The hyperfine ground state of a trapped electron with 36 nuclei

A spin 1/2, S₁, has H = Σ A S₁·I (model values, MHz) with 6 × ³⁹K (I = 3/2, A = 60), 6 × ³⁵Cl (I = 3/2, A = 12), 12 × ³⁹K (I = 3/2, A = 8) and 12 × ¹⁹F (I = 1/2, A = 6). Bound the lowest energy E₀.

Bounds are rounded outwards (lower ones down, upper ones up), term by term in the sums for δ. Errors come from the printed bounds.

E₀ is at least the sum of the minima of H's parts, and for spins a ≤ b a dot product lies between −a(b+1) and ab. Nucleus by nucleus, E₀ ≥ −6×60×(1/2)×(3/2 + 1) − 6×12×(1/2)×(3/2 + 1) − 12×8×(1/2)×(3/2 + 1) − 12×6×(1/2)×(1/2 + 1) = −714.

Call the groups' total spins S₂ to S₅. A star of bonds has no sign problem, so by Perron–Frobenius the ground state has each at its largest size, K = 6×3/2 = 9 for S₂, 6×3/2 = 9 for S₃, 12×3/2 = 18 for S₄ and 12×1/2 = 6 for S₅. Lieb–Mattis gives its total spin, S = |9 + 9 + 18 + 6 − 1/2| = 83/2. The collinear state gives E₀ ≤ −(1/2)×(60×9 + 12×9 + 8×18 + 6×6) = −414, and group by group E₀ ≥ −60×(1/2)×(9 + 1) − 12×(1/2)×(9 + 1) − 8×(1/2)×(18 + 1) − 6×(1/2)×(6 + 1) = −457.

Slice the couplings into nested layers, each with one coupling to a sum of spins S(…):
  48 S₁·S₂ ≥ −48×(1/2)×(9 + 1) = −240
  4 S₁·S(2,3) ≥ −4×(1/2)×(18 + 1) = −38
  2 S₁·S(2,3,4) ≥ −2×(1/2)×(36 + 1) = −37
  6 S₁·S(2,3,4,5) ≥ −6×(1/2)×(42 + 1) = −129
So E₀ ≥ −444.

For spin 1/2 and A > 0 the ground state has every group up and the central spin down, mixed with single flip-flops. Its energy is −ΣAK/2 − δ, where the secular equation reads δ = Σ A²K/(2ΣAK + 2δ − A). Here 2ΣAK = 1656 and A²K = 60²×9 = 32400, 12²×9 = 1296, 8²×18 = 1152, 6²×6 = 216. The right side falls with δ, so upper and lower bounds alternate, starting from half the largest A:
  δ ≤ 30 gives δ ≥ 32400/1656 + 1296/1704 + 1152/1708 + 216/1710 ≥ 19.56 + 0.76 + 0.67 + 0.12 = 21.11
  δ ≥ 21.11 gives δ ≤ 32400/1638.22 + 1296/1686.22 + 1152/1690.22 + 216/1692.22 ≤ 19.78 + 0.77 + 0.69 + 0.13 = 21.37
  δ ≤ 21.37 gives δ ≥ 32400/1638.74 + 1296/1686.74 + 1152/1690.74 + 216/1692.74 ≥ 19.771 + 0.768 + 0.681 + 0.127 = 21.347
  δ ≥ 21.347 gives δ ≤ 32400/1638.694 + 1296/1686.694 + 1152/1690.694 + 216/1692.694 ≤ 19.772 + 0.769 + 0.682 + 0.128 = 21.351
So E₀ ≥ −(1656/4 + 21.351) = −435.351, and E₀ ≤ −435.347.

From above, couple spins of sizes a and b to c (a ⊗ b → c), step by step. In a coupled state Sᵢ acts as gᵢS(X) (projection theorem), with g = 1 at first. Joining X to Y adds the energy G times the product S(X)·S(Y), where G = Σ A gᵢgⱼ over the bonds between them:
  Align S(3,4,5) to 33: g = 2/11 for spin 6, 3/11 for spin 9 and 6/11 for spin 18.
  S₁ with S₂, 1/2 ⊗ 9 → 17/2: product (80.75 − 0.75 − 90)/2 = −5, G = 60, energy −300; g scales by (0.75 − 5)/80.75 = −1/19 and 20/19.
  S(1,2) with S(3,4,5), 17/2 ⊗ 33 → 83/2: product (1763.75 − 80.75 − 1122)/2 = 280.5, G = 12×(−1/19)×(3/11) + 8×(−1/19)×(6/11) + 6×(−1/19)×(2/11) = −96/209, energy −2448/19.
So E₀ ≤ −300 − 2448/19 = −8148/19, with S = 83/2.

Diagonalizing 5 states certifies −435.3492 ≤ E₀ ≤ −435.3491 MHz. Measured from the upper end, and relative to the 21.3491 that it gains below the collinear state, the errors are 1305% for nuclei, 101% for groups, 41% for layers, <0.01% for δ's lower bound on E₀ and 30% for the coupled state. At total Sᶻ = 83/2, ⟨Sᶻ⟩ ≈ −0.475 for S₁, 8.976 for S₂, 8.999 for S₃, 17.999 for S₄ and 6.000 for S₅, which add up to it apart from rounding.